Which solvable potential comes closest to the Debye-screened Cornell potential for bottomonium?

In the continuum in three dimensions, H = −0.2∇² + V(r), in GeV and GeV⁻¹, for two quarks of mass 5, with V(r) = −0.5e^(−0.2r)/r + (1 − e^(−0.2r)). With n radial nodes, bound the levels (n = 0, ℓ = 0), (n = 1, ℓ = 0), (n = 1, ℓ = 1) and (n = 2, ℓ = 0) by pointwise comparison with solvable potentials. Errors, in brackets, are relative to the binding energy below V(∞) = 1.

Bounds are rounded outwards (lower ones down, upper ones up). Errors and the gap come from the printed numbers.

Let U be V plus the centrifugal term. If U − W ≥ c everywhere, min–max puts each level above c plus W's level, and U − W ≤ c puts it below. Each c is proved in interval arithmetic, for rounded parameters. Only some of the forms tried are listed. On each side the last is the best, leaving aside any that barely improves on a simpler one. Errors are measured from the middle of the node count's interval.

For n = 0, ℓ = 0, U = −0.5e^(−0.2r)/r + (1 − e^(−0.2r)), and a validated node count gives −0.03577 < E < −0.03576.
- The Coulomb form, W = 0.2[s(s − 1)/r² − b/r], has the level 0.2[−b²/(2n + 2s)²]. With s = 1 and b = 2.89: W = −0.578/r and U − W ≥ 0.3353, tightest at r ≈ 0.69. Adding 0.2[−(2.89/2)²] ≈ −0.4176 gives E ≥ −0.083 (4.6%).
- From below, the search found no gain from moving s away from 1 in the Coulomb form.
- The oscillator form, W = 0.2[s(s − 1)/r² + b²r²], has the level 0.2[b(4n + 2s + 1)]. With s = 1 and b = 0.964: W = 0.1858592r² and U − W ≤ −0.38, tightest at r ≈ 1.3. Adding 0.2[0.964·3] ≈ 0.578 gives E ≤ 0.20 (23%).
- The trigonometric Rosen–Morse form, W = 0.2[s(s − 1)α²/sin²(αr) − bα cot(αr)], has the level 0.2[−b²/(2n + 2s)² + α²(n + s)²] inside a wall at π/α. With α = 0.8, s = 1.01 and b = 2.61: W = 0.0012928/sin²(0.8r) − 0.4176 cot(0.8r) and U − W ≤ 0.17605, tightest at r ≈ 1.2. Adding 0.2[0.808² − (2.61/2.02)²] ≈ −0.20332 gives E ≤ −0.0272 (0.83%).
- From above, the search found no gain from moving s away from 1 in the oscillator form.
The gap is 5.4%. This is how far the two best curves lie from U:
r | 0.2 | 0.45 | 0.89 | 1.5 | 2.3
probability inside r | 2% | 15% | 50% | 85% | 98%
Coulomb, below | 0.1919 | 0.0197 | 0.0070 | 0.0623 | 0.1475
trigonometric Rosen–Morse, above | 0.0021 | 0.0064 | 0.0023 | 0.0029 | 0.0612

For n = 1, ℓ = 0, U = −0.5e^(−0.2r)/r + (1 − e^(−0.2r)), and a validated node count gives 0.4571 < E < 0.4572.
- Coulomb, with s = 1 and b = 4.57: W = −0.914/r and U − W ≥ 0.6162, tightest at r ≈ 1.8. Adding 0.2[−(4.57/4)²] ≈ −0.2611 gives E ≥ 0.355 (19%).
- The Pöschl–Teller form, W = 0.2[α²s(s − 1)/sinh²(αr) − α²b(b + 1) sech²(αr)], has the level 0.2[−α²(b − s − 2n)²] if b > s + 2n. With α = 0.78, s = 0.63 and b = 3.22: W = −0.028363608/sinh²(0.78r) − 1.653436512 sech²(0.78r) and U − W ≥ 0.4031, tightest at r ≈ 0.19 and 2.5. Adding 0.2[−(0.78·0.59)²] ≈ −0.0424 gives E ≥ 0.360 (18%).
- Oscillator, with s = 1 and b = 0.339: W = 0.0229842r² and U − W ≤ 0.155, tightest at r ≈ 3.2. Adding 0.2[0.339·7] ≈ 0.4746 gives E ≤ 0.630 (32%).
- Pöschl–Teller, with α = 0.23, s = 1 and b = 9.21: W = −0.994880778 sech²(0.23r) and U − W ≤ 1.0014, tightest at r ≈ 2.7 and ∞. Adding 0.2[−(0.23·6.21)²] ≈ −0.4080 gives E ≤ 0.594 (25%).
- Trigonometric Rosen–Morse, with α = 0.49, s = 1.09 and b = 3.2: W = 0.004710762/sin²(0.49r) − 0.3136 cot(0.49r) and U − W ≤ 0.3871, tightest at r ≈ 0.31 and 3.1. Adding 0.2[1.0241² − (3.2/4.18)²] ≈ 0.0925 gives E ≤ 0.480 (4.2%).

For n = 1, ℓ = 1, U = −0.5e^(−0.2r)/r + (1 − e^(−0.2r)) + 0.4/r², and a validated node count gives 0.6394 < E < 0.6395.
- Coulomb, with s = 2 and b = 6.57: W = 0.4/r² − 1.314/r and U − W ≥ 0.7959, tightest at r ≈ 2.7. Adding 0.2[−(6.57/6)²] ≈ −0.2398 gives E ≥ 0.556 (23%).
- Pöschl–Teller, with α = 0.31, s = 1.49 and b = 5.86: W = 0.014032522/sinh²(0.31r) − 0.772636312 sech²(0.31r) and U − W ≥ 0.7324, tightest at r ≈ 0.97 and 4.4. Adding 0.2[−(0.31·2.37)²] ≈ −0.1080 gives E ≥ 0.624 (4.3%).
- Pöschl–Teller, with α = 0.19, s = 2 and b = 10.4: W = 0.01444/sinh²(0.19r) − 0.8560032 sech²(0.19r) and U − W ≤ 1.0042, tightest at r ≈ 3.7 and ∞. Adding 0.2[−(0.19·6.4)²] ≈ −0.2957 gives E ≤ 0.709 (19%).
- Kratzer, with s = 4.04 and b = 14.9: W = 2.45632/r² − 2.98/r and U − W ≤ 1.14, tightest at r ≈ 2.2 and 13. Adding 0.2[−(14.9/10.08)²] ≈ −0.4370 gives E ≤ 0.703 (18%).
- Trigonometric Rosen–Morse, with α = 0.27, s = 2.45 and b = 6.08: W = 0.05179545/sin²(0.27r) − 0.32832 cot(0.27r) and U − W ≤ 0.6314, tightest at r ≈ 1.1 and 4.7. Adding 0.2[0.9315² − (6.08/6.9)²] ≈ 0.0183 gives E ≤ 0.650 (2.9%).

For n = 2, ℓ = 0, U = −0.5e^(−0.2r)/r + (1 − e^(−0.2r)), and a validated node count gives 0.6819 < E < 0.6820.
- Coulomb, with s = 1 and b = 6.55: W = −1.31/r and U − W ≥ 0.7944, tightest at r ≈ 2.7. Adding 0.2[−(6.55/6)²] ≈ −0.2383 gives E ≥ 0.556 (40%).
- Pöschl–Teller, with α = 0.51, s = 0.59 and b = 5.39: W = −0.012583638/sinh²(0.51r) − 1.791678042 sech²(0.51r) and U − W ≥ 0.6125, tightest at r ≈ 0.19 and 4.0. Adding 0.2[−(0.51·0.8)²] ≈ −0.0333 gives E ≥ 0.579 (32%).
- Kratzer, with s = 3.58 and b = 14.3: W = 1.84728/r² − 2.86/r and U − W ≤ 1.1321, tightest at r ≈ 2.0 and 13. Adding 0.2[−(14.3/11.16)²] ≈ −0.3284 gives E ≤ 0.804 (38%).
- Pöschl–Teller, with α = 0.17, s = 1 and b = 11.1: W = −0.7763118 sech²(0.17r) and U − W ≤ 1.0027, tightest at r ≈ 4.6 and ∞. Adding 0.2[−(0.17·6.1)²] ≈ −0.2151 gives E ≤ 0.788 (33%).
- Trigonometric Rosen–Morse, with α = 0.31, s = 1.29 and b = 4.29: W = 0.007190202/sin²(0.31r) − 0.26598 cot(0.31r) and U − W ≤ 0.5945, tightest at r ≈ 0.46 and 5.2. Adding 0.2[1.0199² − (4.29/6.58)²] ≈ 0.1230 gives E ≤ 0.718 (11%).

By these comparisons, the step from (n = 1, ℓ = 1) up to (n = 2, ℓ = 0) is between −0.08 and 0.10, which leaves their order open.